Weighted clusters for the transverse-field Ising ferromagnet on the J₁–J₂–J₃ honeycomb lattice, J = (−1, −0.6, −0.8), h = 7

Spins 1/2 with Pauli matrices X, Y, Z sit on the infinite J₁–J₂–J₃ honeycomb lattice. Its 2D cell has two sites (A1, A2), and A2(−1,0) is A2 shifted by (−1,0) cells. Each cell's twelve bonds form three symmetry classes:
class 1, J₁ = −1: A1–A2, A1–A2(−1,0), A1–A2(0,−1) (first neighbours, making a connected net)
class 2, J₂ = −0.6: A1–A1(1,0), A1–A1(0,1), A1–A1(1,−1), A2–A2(1,0), A2–A2(0,1), A2–A2(1,−1) (second neighbours, making separate nets)
class 3, J₃ = −0.8: A1–A2(1,−1), A1–A2(−1,1), A1–A2(−1,−1) (third neighbours, making separate nets)
H = Σ J ZᵢZⱼ − h Σ Xᵢ counts each bond once, with h = 7. Bound the ground-state energy per site, e.

Bounds are rounded outwards (lower ones down, upper ones up). Gaps and percentages come from the printed numbers.

Let z₁, z₂, z₃ be the means of ⟨ZZ⟩ over each class and x that of ⟨X⟩ over the sites. Then e = −1.5 z₁ − 1.8 z₂ − 1.2 z₃ − 7x. A site's X term anticommutes with its half of its bonds, of norm 4.5. Their squares add, so e ≥ −√(7² + 4.5²) ≥ −8.3217.

Any state bounds e from above. These repeat a unit along the given cell vectors, perhaps with commuting or disjoint gates on top, so that interval arithmetic can evaluate them on the infinite lattice.
optimized unit | repeated by | e ≤
two unentangled spins | (1,0) (0,1) | −7.2222
two spins with 12 commuting gates exp(−iθSᶻSᶻ), one a bond, in local axes | (1,0) (0,1) | −7.2717
one 16-site cluster | (3,−2) (1,2) | −7.2533
one 16-site cluster joined by four 4-site gates | (3,−2) (1,2) | −7.2642

For Anderson's cluster bound, spread one cell's total couplings, −3 for z₁, −3.6 for z₂, −2.4 for z₃ and −14 for x, over the matching terms in a cluster, to make an operator W. Averaged over its symmetry copies, ⟨W⟩ = 2e in the ground state, so e ≥ λ/2 for its lowest eigenvalue λ. The weights can be tuned, and other terms added with weights that cancel over equivalent places, since neither changes that average. These are six of 50 clusters tried with tuned weights, each the best trade-off of bound and simplicity in its size range, except III, picked as a weaker contrast:
I, a class-2 bond with three of its 17 neighbours: A1, A1(1,0), A1(0,1), A2(0,−1), A2(1,−1)
II, A1 with six of its twelve neighbours: A1, A2, A2(−1,0), A2(0,−1), A2(1,−1), A2(−1,1), A2(−1,−1)
III, a triangle with four of its 16 neighbours: A1, A2, A1(1,0), A2(0,1), A2(−1,1), A2(1,0), A2(−1,0)
IV, a class-2 triangle with six of its 21 neighbours: A1, A1(1,0), A1(1,−1), A2, A2(0,−1), A2(1,−1), A1(0,1), A1(0,−1), A1(2,−1)
V, a square with six of its 24 neighbours: A1, A1(1,0), A2(0,1), A2(−1,1), A2, A1(0,1), A2(1,0), A2(−1,0), A1(1,1), A1(−1,1)
VI, A1 with its twelve neighbours: A1, A2, A2(−1,0), A2(0,−1), A2(1,−1), A2(−1,1), A2(−1,−1), A1(1,0), A1(−1,0), A1(0,1), A1(0,−1), A1(1,−1), A1(−1,1)

The table has certified lower bounds on e, with the number of free weights in brackets. The gap is from a row's best bound to the best trial state's energy, relative to that energy's magnitude, 7.2717.
cluster | sites | bonds by class | equal weights | tuned weights | added pair terms | added three-site terms | gap | seconds
I | 5 | 2+4+2 | −7.7306 | −7.6400 (4) | −7.6392 (8) | −7.6392 (17) | 5.1% | 0.1
II | 7 | 3+9+3 | −7.6689 | −7.5179 (3) | −7.5178 (5) | −7.5178 (7) | 3.4% | 0.2
III | 7 | 4+8+2 | −7.6356 | −7.5536 (8) | −7.5358 (21) | −7.5355 (71) | 3.6% | 0.6
IV | 9 | 9+12+3 | −7.6023 | −7.4621 (5) | −7.4554 (11) | −7.4553 (42) | 2.5% | 0.4
V | 10 | 11+14+6 | −7.4827 | −7.4129 (9) | −7.4122 (26) | −7.4122 (125) | 1.9% | 2
VI | 13 | 15+21+9 | −7.4537 | −7.3603 (10) | −7.3587 (33) | not run | 1.2% | 15
On VI, tuned weights close 51% of the gap from −7.4537 and added pair terms 0.88%.

Number the sites of V from 1 to 10. Each row's terms share its weight evenly.
for | terms | equal weight | mean in a ground state of that W | tuned weight
z₁ | 1–5, 2–5, 3–6, 4–6 | −12/11 | 0.353 | −2
z₁ | 1–8, 2–7, 3–9, 4–10 | −12/11 | 0.295 | 0
z₁ | 5–6 | −3/11 | 0.423 | −1
z₁ | 7–9, 8–10 | −6/11 | 0.282 | 0
z₂ | 1–2, 3–4 | −18/35 | 0.287 | 0
z₂ | 1–6, 2–6, 3–5, 4–5 | −36/35 | 0.351 | −1.8
z₂ | 1–10, 2–9, 3–7, 4–8 | −36/35 | 0.293 | 0
z₂ | 5–7, 5–8, 6–9, 6–10 | −36/35 | 0.328 | −1.8
z₃ | 1–4, 2–3 | −0.8 | 0.331 | 0
z₃ | 5–9, 5–10, 6–7, 6–8 | −1.6 | 0.347 | −2.4
x | 1, 2, 3, 4 | −5.6 | 0.866 | −2.2
x | 5, 6 | −2.8 | 0.790 | −9.2
x | 7, 8, 9, 10 | −5.6 | 0.886 | −2.6
Equal weights let x be 0.790 on site 5 but 0.886 on the equivalent site 7. Tuning gives these two terms the weights −4.6 and −0.65, and both means become 0.859 in a mixture of the tuned W's lowest states. With these rounded weights, interval Cholesky factorization proves W ≥ −14.8262, so e ≥ −7.4131. The table's −7.4129 comes from a separate certificate, with the weights tuned to seven decimals.

The best lower bound is the table's entry for VI with added pair terms, whose certificate isn't printed. So −7.3587 ≤ e ≤ −7.2717, which is 0.0495 to 0.1365 below the unentangled state's −7.2222. Quantum Monte Carlo on 968 sites at temperature 1/10 gives an uncertified −7.2727 ± 0.0037, 99% of the way from the lower bound to the upper.
uncertified mean | optimum of cluster VI | best trial state | difference × coefficient in e
z₁ | 0.3103 | 0.3628 | −0.0788
z₂ | 0.2985 | 0.3493 | −0.0914
z₃ | 0.3044 | 0.3528 | −0.0581
x | 0.8558 | 0.8108 | 0.3150
The last column adds up to 0.0867, which differs from cluster VI's gap of 0.0870 owing to rounding.

Retuning cluster V, without added terms, at other values of h gives these bounds, beside its uncertified means:
h | e ≥ | z₁ | z₂ | z₃ | x
1 | −4.5556 | 0.99 | 0.99 | 0.99 | 0.11
3 | −5.0029 | 0.89 | 0.89 | 0.89 | 0.34
5 | −5.9285 | 0.65 | 0.65 | 0.65 | 0.60
9 | −9.2399 | 0.16 | 0.15 | 0.16 | 0.95
11 | −11.1677 | 0.10 | 0.09 | 0.11 | 0.97
15 | −15.1049 | 0.06 | 0.05 | 0.06 | 0.99
Used as a trial state at another h, the original ground state has energy e + (−x)(h − 7), which can't be below that row's bound. Since e ≤ −7.2717, h = 11 gives x ≤ (−11.1677 + 7.2717)/(−4) ≤ 0.974 and h = 5 gives x ≥ (−5.9285 + 7.2717)/2 ≥ 0.671.